Ground state of a quantum tree with ten Dirichlet ends

The wires are AB, BC, BE, CD, CF, DG, FH, GI, IJ, IL, JK, LM, BO, DO, FO, GO, JO, KO, KO, LO, MO, MO of length 1. On each, the Hamiltonian is −d²/dx². At an end marked O, ψ = 0. At the vertices A to M, ψ is continuous and its outgoing slopes add up to zero. Bound the lowest level λ₁.

Bounds are rounded outwards (lower ones down, upper ones up), and the tabulated energies are rounded up. Gaps come from the printed bounds.

The total length is 22, and cutting AB, BE or FH would isolate a part from O, so rearrangement onto an interval with one free end gives λ₁ ≥ π²/1936 ≥ 0.00509.

The torsion function w solves −w″ = 1. Its vertex values, named after the vertices, obey Σ(own − neighbour's)/ℓ = Σℓ/2, summed over a vertex's wires, of lengths ℓ:

2A − 2B = 1
−A + 4B − C − E = 2
−2B + 6C − 2D − 2F = 3
−2C + 6D − 2G = 3
−2B + 2E = 1
−2C + 6F − 2H = 3
−2D + 6G − 2I = 3
−2F + 2H = 1
−2G + 6I − 2J − 2L = 3
−2I + 6J − 2K = 3
−2J + 6K = 3
−2I + 6L − 2M = 3
−2L + 6M = 3

So (A, B, C, D, E, F, G, H, I, J, K, L, M) = (688, 591, 600, 424, 688, 494, 381, 591, 428, 306, 199, 306, 199)/194.

wire | ℓ | w, with x from the first end | maximum | ∫w | ∫w²
AB | 1 | 344/97 − x²/2 | 3.5464 at A | 3.380 | 11.445
BC | 1 | 591/194 + 53x/97 − x²/2 | 3.196 at x = 53/97 | 3.153 | 9.942
BE | 1 | 591/194 + x − x²/2 | 3.5464 at E | 3.380 | 11.445
CD | 1 | 300/97 − 79x/194 − x²/2 | 3.093 at C | 2.723 | 7.482
CF | 1 | 300/97 − 9x/194 − x²/2 | 3.093 at C | 2.903 | 8.453
DG | 1 | 212/97 + 27x/97 − x²/2 | 2.224 at x = 27/97 | 2.158 | 4.663
FH | 1 | 247/97 + x − x²/2 | 3.046 at H | 2.880 | 8.315
GI | 1 | 381/194 + 72x/97 − x²/2 | 2.239 at x = 72/97 | 2.168 | 4.708
IJ | 1 | 214/97 − 25x/194 − x²/2 | 2.206 at I | 1.975 | 3.935
IL | 1 | 214/97 − 25x/194 − x²/2 | 2.206 at I | 1.975 | 3.935
JK | 1 | 153/97 − 5x/97 − x²/2 | 1.577 at J | 1.385 | 1.945
LM | 1 | 153/97 − 5x/97 − x²/2 | 1.577 at L | 1.385 | 1.945
BO | 1 | 591/194 − 247x/97 − x²/2 | 3.046 at B | 1.607 | 3.356
DO | 1 | 212/97 − 327x/194 − x²/2 | 2.186 at D | 1.176 | 1.783
FO | 1 | 247/97 − 397x/194 − x²/2 | 2.546 at F | 1.357 | 2.382
GO | 1 | 381/194 − 142x/97 − x²/2 | 1.964 at G | 1.065 | 1.458
JO | 1 | 153/97 − 209x/194 − x²/2 | 1.577 at J | 0.872 | 0.969
KO | 1 | 199/194 − 51x/97 − x²/2 | 1.026 at K | 0.596 | 0.445
KO | 1 | 199/194 − 51x/97 − x²/2 | 1.026 at K | 0.596 | 0.445
LO | 1 | 153/97 − 209x/194 − x²/2 | 1.577 at L | 0.872 | 0.969
MO | 1 | 199/194 − 51x/97 − x²/2 | 1.026 at M | 0.596 | 0.445
MO | 1 | 199/194 − 51x/97 − x²/2 | 1.026 at M | 0.596 | 0.445

For a positive function, the least value of −w″/w is a lower bound (Barta), so λ₁ ≥ 1/max w ≥ 0.2819. As a trial state, w gives λ₁ ≤ ∫w/∫w² ≈ 38.80/90.91, at most 0.4268.

Grounding one more vertex (ψ = 0 there) gives a lowest level of at most λ₂. The new torsion function peaks at 2.715 for A, 2.327 for B, 2 for C, 3 for D, 2.715 for E, 2.945 for F, 67/20 for G, 3.262 for H, 45/13 for I, 3.519 for J, 3.539 for K, 3.519 for L and 3.539 for M. With C grounded it has A = 2, B = 3/2, D = 1, E = 2, F = 1, G = 3/2, H = 3/2, I = 2, J = 3/2, K = 1, L = 3/2, M = 1 and peaks at A, at E and at I, so Barta gives λ₂ ≥ 0.500.

With more digits, the energy of w is 38.797/90.907 ≈ 0.426777, and its variance is 22/90.907 − 0.426777² ≈ 0.05987. Temple's bound is 0.426777 − 0.05987/(0.5 − 0.426777), which leaves nothing. Each further step solves −v″ = w and replaces w by v. The table gives its energy and variance, and Temple's bound both with λ₂ ≥ 0.5 and with λ₂ ≥ 0.696, which an exact count of levels proves.

step | upper | variance | lower, with 0.5 | with 0.696 | smaller gap/upper | time so far
1 | 0.4268 | 0.05987 | no bound | 0.2044 | 52% | <1 ms
2 | 0.38014 | 0.00571 | 0.3325 | 0.3620 | 4.8% | 3 ms
3 | 0.368101 | 0.001531 | 0.3564 | 0.3634 | 1.3% | 5 ms
4 | 0.3648 | 0.00042 | 0.3616 | 0.3635 | 0.36% | 8 ms

With the bound on λ₂ at 1.91 times the last energy, this converges slowly. On a wire of length ℓ, a solution of energy k² is fixed by its end values, which allows an exact count. The number of levels below k² is Σ⌊kℓ/π⌋ plus the number of negative Gaussian pivots of the vertex matrix with diagonal Σ cot kℓ and off-diagonals −1/sin kℓ.

Here every kℓ is below π, so only the pivots count.

k | pivots, A to M | count
0.6029 | 1.45, 3.67, 3.51, 3.47, 0.348, 2.43, 3.08, 0.065, 1.72, 2.55, 3.14, 0.753, 0.229 | 0
0.603 | 1.45, 3.67, 3.51, 3.47, 0.348, 2.42, 3.07, 0.064, 1.67, 2.50, 3.11, 0.556, −1.24 | 1

The count alone gives 0.36348 ≤ λ₁ ≤ 0.36361. The iteration's best lower bound is sharper, so in all 0.3635 ≤ λ₁ ≤ 0.36361.